Effective mass along ∇x from the ground state's density, in a square lattice with plane group p4

In the infinite continuum, H = −∇² + (∇²√ρ)/√ρ has ground state √ρ, where

ρ = 1 − 0.2 C₁ − 0.25 C₂
C₁ = cos x + cos y
C₂ = cos(2x − y) + cos(x + 2y)

For small k along ∇x the lowest band is φ|k|². Bound φ = m/m*, which is also a mean-field condensate's superfluid fraction at this density.

Bounds are rounded outwards (lower ones down, upper ones up). Percentages come from the printed numbers.

For periodic u, the state √ρ exp(iκ(x + u)) has energy κ²J, where J = ⟨ρ|∇(x + u)|²⟩ is a mean over the cell. The best u is exact to order κ², so φ = min J. Term by term, 0.1 ≤ ρ ≤ 1.9, so φ ≥ 0.1. By Cauchy–Schwarz, any conserved current also gives a lower bound. A uniform one gives φ ≥ 1/⟨1/ρ⟩ ≥ 0.84, and straight streamlines (Leggett) the mean of each line's harmonic mean, φ ≥ 0.89. At fixed x, ρ averages to 1 − 0.2 cos x, so the best u(x) gives the harmonic mean of that, φ ≤ 0.980.

Any u has a residual r = ∇·ρ∇(x + u), and correcting it would lower J by exactly ⟨r (−∇·ρ∇)⁻¹ r⟩. Replacing ρ there by its extremes puts the minimum between J − R/0.1 and J − R/1.9, where R = ⟨r (−∇²)⁻¹ r⟩. These 15 waves are needed, with −∇²f = tf:

wave | t | mean square
f₁ = sin x | 1 | 1/2
f₂ = sin(2x − y) | 5 | 1/2
f₃ = sin(x + 2y) | 5 | 1/2
f₄ = sin(x + y) | 2 | 1/2
f₅ = sin(x − y) | 2 | 1/2
f₆ = sin 2x | 4 | 1/2
f₇ = sin 2y | 4 | 1/2
f₈ = sin(2x + 2y) | 8 | 1/2
f₉ = sin(2x − 2y) | 8 | 1/2
f₁₀ = sin(3x + y) | 10 | 1/2
f₁₁ = sin(3x − y) | 10 | 1/2
f₁₂ = sin(x + 3y) | 10 | 1/2
f₁₃ = sin(x − 3y) | 10 | 1/2
f₁₄ = sin(4x − 2y) | 20 | 1/2
f₁₅ = sin(2x + 4y) | 20 | 1/2

∇x·∇C₁ = −f₁ and ∇x·∇C₂ = −2 f₂ − f₃. So u = 0 has r = 0.2 f₁ + 0.5 f₂ + 0.25 f₃ and R = 0.2²×(1/2)/1 + 0.5²×(1/2)/5 + 0.25²×(1/2)/5 ≈ 0.05125, giving 0.487 ≤ φ ≤ 0.974, which gains nothing from below. Next vary u in f₁, f₂ and f₃.

−∇·(C₁∇f₁) = (1/2) f₄ + (1/2) f₅ + f₆
−∇·(C₂∇f₁) = (1/2) f₅ + f₈ + (3/2) f₁₁
−∇·(C₁∇f₂) = (3/2) f₅ + 2 f₆ + 3 f₉ + (7/2) f₁₁
−∇·(C₂∇f₂) = (5/2) f₁₀ + (5/2) f₁₃ + 5 f₁₄
−∇·(C₁∇f₃) = (3/2) f₄ + 2 f₇ + 3 f₈ + (7/2) f₁₂
−∇·(C₂∇f₃) = (5/2) f₁₀ − (5/2) f₁₃ + 5 f₁₅

With coefficients c₁, c₂ and c₃, J = 1 − 0.2 c₁ − 0.5 c₂ − 0.25 c₃ + 0.5 c₁² + 2.5 c₂² + 2.5 c₃². Near its minimum, u = 0.2 f₁ + 0.1 f₂ + 0.05 f₃ has J ≈ 0.94875 and
r = 0.035 f₄ + 0.075 f₅ + 0.08 f₆ + 0.02 f₇ + 0.08 f₈ + 0.06 f₉ + 0.09375 f₁₀ + 0.145 f₁₁ + 0.035 f₁₂ + 0.03125 f₁₃ + 0.125 f₁₄ + 0.0625 f₁₅.
Then R ≈ 0.00528 (its largest parts being 27% from f₅, 20% from f₁₁ and 15% from f₆), so 0.895 ≤ φ ≤ 0.946. The best u has the symmetry of ∇x·∇ρ, and all such waves up to a cutoff give:

symmetrized waves in u | J ≤ | φ ≥ | φ ≤ | width/(1 − φ) | time
10 with t ≤ 5 | 0.946 | 0.914 | 0.945 | 53% | 1 ms
22 with t ≤ 13 | 0.9429 | 0.9334 | 0.9424 | 15% | 1 ms
50 with t ≤ 32 | 0.94149 | 0.94049 | 0.94144 | 1.6% | 1 ms
112 with t ≤ 72 | 0.941285 | 0.941191 | 0.941280 | 0.15% | 2 ms
248 with t ≤ 157 | 0.9412622 | 0.9412584 | 0.9412620 | 0.0061% | 4 ms
422 with t ≤ 265 | 0.94126126 | 0.94126104 | 0.94126125 | 0.00036% | 9 ms

So 1.06240430 ≤ m*/m ≤ 1.06240454. Second order in ρ − 1 gives 1 − 0.05125, which is provably too high, by about 13% of 1 − φ.

Changing the modulation gives:

ρ | second order | certified φ
1 − 0.1 C₁ − 0.125 C₂ | 0.9872 | [0.9868, 0.9869]
1 − 0.25 C₂ | 0.9688 | [0.9676, 0.9677]
1 − 0.2 C₁ | 0.9800 | [0.9795, 0.9796]